Free energy of the spin-½ compass–Heisenberg model on the triangular lattice at T = 12

The infinite triangular lattice has a site at each integer (x,y). Sites that differ by (1,0) share a bond of type 1, that differ by (0,1) share a bond of type 2, and those that differ by (1,−1) share a bond of type 3. Each site has Pauli matrices X, Y, Z, and H is the sum of −5 XᵢXⱼ − YᵢYⱼ − ZᵢZⱼ over bonds of type 1, −XᵢXⱼ − 5 YᵢYⱼ − ZᵢZⱼ over bonds of type 2 and −XᵢXⱼ − YᵢYⱼ − 5 ZᵢZⱼ over bonds of type 3. Bound f = −T ln tr e^(−H/T) per site.

Bounds are rounded outwards (lower ones down, upper ones up). Gaps and their scale Δ come from the printed numbers, and Δ is rounded up.

Cover the lattice with copies of a tile of N sites. The product of their Gibbs states gives Nf ≤ −T ln tr e^(−H_tile/T) + ⟨cut bonds⟩ (Gibbs–Bogoliubov). For a lower bound, put bonds related by H's symmetries in one class, and divide each coupling in the tile by the share of its class that the tiles keep. H is then the mean of that tiling's symmetric images, and as f is concave in H, Nf is at least the scaled tile's free energy.

The tile 1 = (0,−1), 2 = (0,0), repeated by (1,0) and (0,2), has these levels.
even number of ↓: on ↑↑, ↓↓, [−1, 4; 4, −1] gives −5, 3
odd number of ↓: on ↑↓, ↓↑, [1, −6; −6, 1] gives −5, 7
The trace is 2e^(5/12) + e^(−1/4) + e^(−7/12) ≈ 4.3706, and the cut bonds average zero, so f ≤ −8.8494. Scaling 1–2 by 6 makes the trace 2e^(5/2) + e^(−3/2) + e^(−7/2) ≈ 24.6183, so f ≥ −19.2210.

The tile 1 = (0,0), 2 = (1,0), 3 = (0,1), repeated by (3,0) and (1,1), has these levels.
even number of ↓: on ↑↑↑, ↑↓↓, ↓↑↓, ↓↓↑, [−7, 0, 4, −4; 0, −3, −6, −6; 4, −6, 5, −2; −4, −6, −2, 5] gives −9 (×2), 9 (×2)
odd number of ↓: on ↑↑↓, ↑↓↑, ↓↑↑, ↓↓↓, [5, −2, −6, −4; −2, 5, −6, 4; −6, −6, −3, 0; −4, 4, 0, −7] gives −9 (×2), 9 (×2)
The trace is 4e^(3/4) + 4e^(−3/4) ≈ 10.3575, so f ≤ −9.3508. Scaling 1–2, 1–3, 2–3 by 3 makes the trace 4e^(9/4) + 4e^(−9/4) ≈ 38.3725, so f ≥ −14.5894.

The tile 1 = (0,−1), 2 = (1,−1), 3 = (−1,0), 4 = (0,0), repeated by (2,0) and (0,2), has these levels.
even number of ↓: 1 − 2√73, −1 − 8√3, −1 − 4√10, −9, 11, −1 + 4√10, −1 + 8√3, 1 + 2√73
odd number of ↓: −1 − 4√10, −9 (×2), −1, 3, 7, 11, −1 + 4√10
The trace is e^(1.34) + e^(1.24) + 2e^(1.14) + 3e^(3/4) + e^(1/12) + … ≈ 24.404, so f ≤ −9.5842. Scaling 1–2, 1–3, 1–4, 2–4, 3–4 by 12/5 makes the trace e^(3.22) + e^(2.97) + 2e^(2.73) + 3e^(9/5) + e^(1/5) + … ≈ 95.83, so f ≥ −13.6878.

These are the bounds from the most compact tiles found, with times that leave out that search.
N | bonds kept | f ≥ | f ≤ | time
2 | 1 of 6 | −19.2210 | −8.8494 | 0.01 s
3 | 3 of 9 | −14.5894 | −9.3508 | <0.01 s
4 | 5 of 12 | −13.6878 | −9.5842 | <0.01 s
5 | 7 of 15 | −13.3145 | −9.7252 | <0.01 s
6 | 9 of 18 | −13.0976 | −9.8196 | 0.01 s
7 | 12 of 21 | −12.6214 | −10.0097 | 0.02 s
8 | 14 of 24 | −12.5814 | −10.0455 | 0.04 s
9 | 16 of 27 | −12.5495 | −10.0734 | 0.1 s
10 | 19 of 30 | −12.3340 | −10.1817 | 0.6 s

Now order the sites by y, then x. Give each a shield, a few earlier sites, and let h be its bonds to earlier sites. By strong subadditivity, f is at least the mean over sites of ⟨h⟩ − T[S(site and shield) − S(shield)]. Each term alone is at least −T ln λmax(R), where R is e^(−h/T) traced over the site.
(0,0) has the earlier neighbours (−1,0), (1,−1), (0,−1), and R has eigenvalues 2.414 (×4), 2.737 (×4). Its shield then grows by (2,−1), (3,−1), (−2,0).
So −12 ln(2.737) gives f ≥ −12.09. The Markov entropy decomposition instead minimizes that mean over density matrices that agree wherever their images under H's symmetries overlap, with shields grown to k sites. Its gap to the best tiling's f ≤ −10.1817 is given relative to Δ = 3.02, the most that the best lower bound lets f lie below −T ln 2.
k | unknown averages | f ≥ | gap/Δ | time
3 | 12 | −11.4724 | 43% | 0.06 s
4 | 95 | −11.3574 | 39% | 0.3 s
5 | 454 | −11.3421 | 38% | 2 s
6 | 1570 | −11.3279 | 38% | 110 s

These are some uncertified averages in the density matrices that attain those bounds, with a dash where none of them holds the sites.
average | k = 3 | k = 4 | k = 6
⟨XX⟩ on (0,0), (1,0) | 0.325 | 0.321 | 0.319
⟨YY⟩ on (0,0), (1,0) | 0.136 | 0.110 | 0.099
⟨XX⟩ on (0,0), (2,−1) | 0.255 | 0.111 | 0.084
⟨XX⟩ on (−1,0), (2,−1) | – | 0.210 | 0.126
⟨XX⟩ on (0,−1), (2,−1) | – | 0.174 | 0.131

With translations as the only lattice symmetry, k = 4 gives −11.4036. For comparison, the high-temperature series −T ln 2 − (81/2)T⁻¹ − 15T⁻² + (6051/4)T⁻³ is no bound. It is set beside the bounds on f here.
T | k = 4 ≥ | tiles ≤ | series
48 | −34.114 | −33.801 | −34.108
24 | −18.284 | −17.666 | −18.240
12 | −11.358 | −10.181 | −10.921
6 | −8.995 | −7.054 | −4.322
3 | −8.406 | −5.863 | 38.782